Proving the ground-state spin of a seven-site cluster with 11 bonds as a site energy varies

The seven sites have one orbital each, and the 11 bonds are 1–2–3–4–5–6, 1–4, 1–5, 2–6, 3–5, 3–7 and 4–7. The Hamiltonian is H = −t Σ hᵢⱼ + U Σ nᵢ↑nᵢ↓, where hᵢⱼ = Σσ (c†ᵢσ cⱼσ + h.c.) hops along a bond. Here t = 1 and U = 8, so energies are in units of t.

Let H(λ) be this Hamiltonian with the energy of site 1 lowered by λ. E(S) is the finite model's lowest energy with four electrons and total spin S. Which spin is lowest at each point of 2 ≤ λ ≤ 6?

Lower bounds are rounded down, intervals where the spin is proved are rounded inwards, and those that contain a crossing outwards. Percentages come from the printed intervals.

Values on a grid prove nothing in between, but each E is a minimum of functions linear in λ, and so is concave. It therefore lies above the chord through any two lower bounds, between their points, and below the straight line ⟨H(λ)⟩ of any one trial state, whose slope is that state's occupation of the shifted sites, with a minus sign. The lower bounds below come from verified Cholesky factorizations (the numbers of multiplets are 196 for S = 0 and 210 for S = 1; 0.3 s in all), and the lines from the lowest state at each point, rounded upwards.

λ | E(0) ≥ | line above E(0) | E(1) ≥ | line above E(1) | other spins ≥
2 | −8.2161 | −6.4764 − 0.8697λ | −8.1553 | −6.3025 − 0.9263λ | −6.4791
3 | −9.1314 | −6.2787 − 0.9508λ | −9.1060 | −6.1902 − 0.9718λ | −7.3987
4 | −10.1057 | −6.1271 − 0.9946λ | −10.0953 | −6.071 − 1.006λ | −8.3449
4.6 | −10.7087 | −6.0388 − 1.0151λ | −10.7049 | −5.9848 − 1.0261λ | −8.9206
5 | −11.1175 | −5.9744 − 1.0285λ | −11.1182 | −5.9153 − 1.0405λ | −9.3067
5.4 | −11.5317 | −5.9012 − 1.0426λ | −11.5376 | −5.8312 − 1.0567λ | −9.6944
6 | −12.1643 | −5.7642 − 1.0666λ | −12.1800 | −5.6648 − 1.0858λ | −10.2783

The lines above E(0) from λ = 3 and 4 meet at λ ≈ 3.4612, at a height of −9.5696. The nearest rival chord, under E(1), is at −9.5623 there and clears both ends too, so S = 0 on that whole interval. Between λ = 4.6 and 5, the chord under E(1) minus the line −6.0388 − 1.0151λ above E(0) goes from 0.00336 to −0.0039, which gives S = 0 from 4.6 up to 4.78. Between λ = 5.4 and 5, the chord under E(0) minus the line −5.8312 − 1.0567λ above E(1) goes from 0.00568 to −0.0028, which gives S = 1 from 5.4 down to 5.133. The points were chosen one at a time, each near the middle of a long stretch that was still open. Using every interval's chords and the lines from its two ends, they decide this much:

point added | proved | share of the range left open
2 and 6 | S = 0 on (2, 2.44); S = 1 on (5.85, 6) | 85%
4 | S = 0 on (2, 2.6) and (3.59, 4.21); S = 1 on (5.73, 6) | 63%
5 | S = 0 on (2, 2.6) and (3.59, 4.36); S = 1 on (4.99, 5.04) and (5.61, 6) | 55%
3 | S = 0 on (2, 4.36); S = 1 on (4.99, 5.04) and (5.61, 6) | 30%
4.6 | S = 0 on (2, 4.78); S = 1 on (4.99, 5.04) and (5.61, 6) | 20%
5.4 | S = 0 on (2, 4.78); S = 1 on (4.99, 6) | 5.3%

The singlet and the triplet cross somewhere in 4.78 ≤ λ ≤ 4.99. At λ = 5 their lines' slopes are −1.0285 and −1.0405, so raising λ favours the triplet.